Charge transfer with six strictly correlated electrons on 6 sites of a triangular lattice

A finite lattice model has six electrons, at most two per site. Along two unit vectors at 60°, the sites are A (1,0), B (2,0), C (0,1), D (1,1), E (2,1), F (0,2):

   A B
  C D E
   F

The Coulomb pair energy 100/r is rounded to w = 100, 58, 50 at squared distances r² = 1, 3, 4. A pair on one site has w = 150. For 0 ≤ x ≤ 1 the mean occupations are ρ = A 1, B 0.9, C 0.9, D 2 − x, E 0.8, F 0.4 + x. A plan is a mixture of configurations (lists of occupied sites) with these means, and V(x) is the least mean repulsion of any plan.

The pair energies are
    A   B   C   D   E   F
A 150 100 100 100  58  58
B     150  58 100 100  50
C         150 100  50 100
D             150 100 100
E                 150  58
F                     150

Lower bounds. For a potential u on the sites, let c be the least of repulsion minus summed u over the 141 configurations. Averaging over a plan gives V(x) ≥ c + Σ u_i ρ_i(x), a line of slope u_F − u_D. Each u below is optimal at the stated x, and a configuration that attains c is in brackets.
1. At x = 0, u = (50, 42, 42, 184, 0, 0) has c = 1416 − 502 = 914 (ABCDDE) and Σuρ = 493.6 − 184x, so V ≥ 1407.6 − 184x.
2. At x = 1, u = (50, 34, 84, 176, 0, 92) has c = 1232 − 436 = 796 (ABCDEF) and Σuρ = 545 − 84x, so V ≥ 1341 − 84x.
3. Lines 1 and 2 cross at x ≈ 0.67, where u = (50, 42, 42, 184, 0, 42) has c = 1416 − 544 = 872 (ABCDDF) and Σuρ = 510.4 − 142x, so V ≥ 1382.4 − 142x.
4. Lines 2 and 3 cross at x ≈ 0.71, where u = (50, 42, 92, 184, 0, 92) has c = 1416 − 644 = 772 (ABCDDF) and Σuρ = 575.4 − 92x, so V ≥ 1347.4 − 92x.

Upper bounds. At both ends, and wherever the highest line changes, a plan attains it:
x = 0: 0.6 ABCDDE + 0.2 ABCDDF + 0.1 ABDDEF + 0.1 ACDDEF costs 0.6·1416 + 0.2·1416 + 0.1·1374 + 0.1·1374 = 1407.6.
Lines 1 and 3, x = 25.2/42 = 0.6: 0.6 ABCDEF + 0.2 ABCDDF + 0.1 ABDDEF + 0.1 ACDDEF costs 0.6·1232 + 0.2·1416 + 0.1·1374 + 0.1·1374 = 1297.2.
Lines 3 and 4, x = 35/50 = 0.7: 0.7 ABCDEF + 0.1 ABCDDF + 0.1 ABDDFF + 0.1 ACDDEF costs 0.7·1232 + 0.1·1416 + 0.1·1416 + 0.1·1374 = 1283.
Lines 4 and 2, x = 6.4/8 = 0.8: 0.7 ABCDEF + 0.1 ABCDFF + 0.1 ABDDFF + 0.1 ACDDEF costs 0.7·1232 + 0.1·1324 + 0.1·1416 + 0.1·1374 = 1273.8.
x = 1: 0.6 ABCDEF + 0.2 ABCDFF + 0.1 ABDEFF + 0.1 ACDEFF costs 0.6·1232 + 0.2·1324 + 0.1·1240 + 0.1·1290 = 1257.
Mixing neighbouring plans attains it in between, so V is exact throughout. Its greatest sag below its end-to-end chord is 20.04, and relative to that the largest gap was 14% with 2 lines and 3.4% with 3.

At a kink two potentials are optimal, so their difference stops a combination of counts n from fluctuating:
x | slope | in every optimal plan
0.6 | −184 → −142 | n(F) = 1
0.7 | −142 → −92 | n(CF) = 2
0.8 | −92 → −84 | n(AEF) = 3
For any bias b between −142 and −92, V(x) − bx is least at x = 0.7.